Stability against breakup of α K⁻ K⁻ K⁻

Four point charges move in continuous three-dimensional space, with H = Σ pᵢ²/2mᵢ + Σᵢ<ⱼ qᵢqⱼ/rᵢⱼ and ħ = 1. Particles 1 to 4 are α, K⁻, K⁻, K⁻, with charges +2, −1, −1, −1 and masses 35.28, 4.672, 4.672, 4.672 in muon masses, so that energies are in muonic hartree. Only Coulomb forces act, and nothing decays. E is the bottom of the spectrum, at zero total momentum. No exclusion principle is imposed, as if identical particles were bosons or all had different internal states. Labels such as 12 name groups of particles. Is there a bound state, and by how much?

All bounds are rounded outwards (lower ones down, upper ones up), with T and the required −V rounded up. Percentages come from the printed numbers and, except the first trial function's, are rounded down.

By the HVZ theorem the continuum starts at the lowest breakup into two fragments. A trial energy proves binding only against lower bounds on those. A fragment with no attraction counts as 0, and a pair with attraction −g/r and ν = 1/mᵢ + 1/mⱼ has −g²/(2ν). Triples are bounded below by a verified local energy (Barta) or by their pairs. Upper bounds come from Gaussians or from their own breakups. Rounded outwards:
12 (α K⁻), 13, 14: g = 2, ν = 1/35.28 + 1/4.672, energy [−8.2514, −8.2513]
123 (α K⁻ K⁻), 124, 134: [−11.9533, −11.9289], at least 44% below its pair 12

The breakups, up to symmetry, are:
fragments | their charges | energy
123 + 4 | 0, −1 | [−11.9533, −11.9289]
12 + 34 | +1, −2 | [−8.2514, −8.2513]
234 + 1 | −3, +2 | 0
The lowest is 123 + 4.

A first trial function is exp(−Σ aᵢⱼrᵢⱼ²), with a₁₂ = a₁₃ = a₁₄ = 8.1 and the rest zero. Its kinetic energy is (3/2)Σaν ≈ (3/2)(3 × 8.1 × 0.2424) ≈ 8.84. Each ⟨1/r⟩ is √(8/(πΩ)), where Ω is the pair's resistance in a network of conductances aᵢⱼ: Ω₁₂ = Ω₁₃ = Ω₁₄ = 0.1235, Ω₂₃ = Ω₂₄ = Ω₃₄ = 0.2469. The potential energy is −6 × 4.541 + 3 × 3.212 ≈ −17.61. The total, about −8.77, is 27% short of −11.9533.

Sums of such Gaussians, symmetrized and with every aᵢⱼ locally optimized as a random search adds terms, under a growing cap on their widths, give in ball arithmetic the upper bounds U. Margins are relative, and rounded down.
Gaussians | U | margin below −11.9533 | below −11.9289 (no proof) | seconds
1 | −11.06 | −7.48% | −7.29% | 0.03
3 | −12.27 | 2.64% | 2.85% | 0.1
8 | −12.43 | 3.98% | 4.20% | 0.4
20 | −12.4798 | 4.40% | 4.61% | 1.4
60 | −12.4859 | 4.45% | 4.66% | 3.9
200 | −12.4862 | 4.45% | 4.67% | 19

U first passes −11.9533 with three Gaussians. The system is bound, by at least 0.532. A separate splitting of H into triples gives E ≥ −13.037, so the binding energy is at most 1.11.

In the last trial state (⟨1/r⟩ is rounded so as to raise the energy, and ⟨r⟩ is uncertified):
pairs | qᵢqⱼ | ⟨1/r⟩ | ⟨r⟩ | ⟨r⟩ of the pair alone
12, 13, 14 | −2 | 5.6202 | 0.317 | 0.182
23, 24, 34 | +1 | 2.9164 | 0.491 | –
Its potential energy is thus V ≤ −24.972, and its kinetic energy is found to be T ≤ 53.391/m₁ + 17.089/m₂ + 17.089/m₃ + 17.089/m₄. For other masses the same state, best dilated, gives E ≤ −V²/(4T). That proves binding if it's below each breakup whose fragments don't have opposite charges, since a 1/r tail binds any that do. For a fragment of three or more, lighter particles keep the lower bound, and ones f times as heavy at worst multiply it by f. For example:
change | T | E ≤ | those breakups ≥ | verdict
m₁ × 0.5 | 14.000 | −11.135 | −11.954 (123 + 4) | undecided
m₁ × 0.9 | 12.655 | −12.319 | −11.954 (123 + 4) | bound
m₁ × 1.1 | 12.350 | −12.623 | −13.149 (123 + 4) | undecided
m₁ × 2 | 11.730 | −13.290 | −23.907 (123 + 4) | undecided
m₂ × 0.5 | 16.145 | −9.656 | −11.954 (123 + 4) | undecided
m₂ × 0.9 | 12.894 | −12.090 | −11.954 (123 + 4) | bound
m₂ × 1.1 | 12.155 | −12.826 | −13.149 (123 + 4) | undecided
m₂ × 2 | 10.658 | −14.627 | −23.907 (123 + 4) | undecided
m₂, m₃ and m₄ × 0.5 | 23.460 | −6.645 | −11.954 (123 + 4) | undecided
m₂, m₃ and m₄ × 0.9 | 13.706 | −11.374 | −11.954 (123 + 4) | undecided
m₂, m₃ and m₄ × 1.1 | 11.490 | −13.568 | −13.149 (123 + 4) | bound
m₂, m₃ and m₄ × 2 | 7.0000 | −22.271 | −23.907 (123 + 4) | undecided
At the original masses it's enough that −V ≥ 24.435 > √(4 × 12.487 × 11.9533). The repulsions add up to at most 8.750 and can only raise thresholds, so they could all be 6.1% stronger.

Suppose that only one level of the trial state's symmetry lay below ρ = −11.9533, which isn't proved. With the state's variance of 1.03 and ρ − U ≥ 0.532, Temple's inequality would give E ≥ −12.4862148 − 1.03/0.532 ≥ −14.43, no better than −13.037. A further calculation, which weights the residual by the inverse kinetic energy (Lehmann and Goerisch), would give −12.486385. Without the hypothesis, this shows only that some level lies between that value and ρ.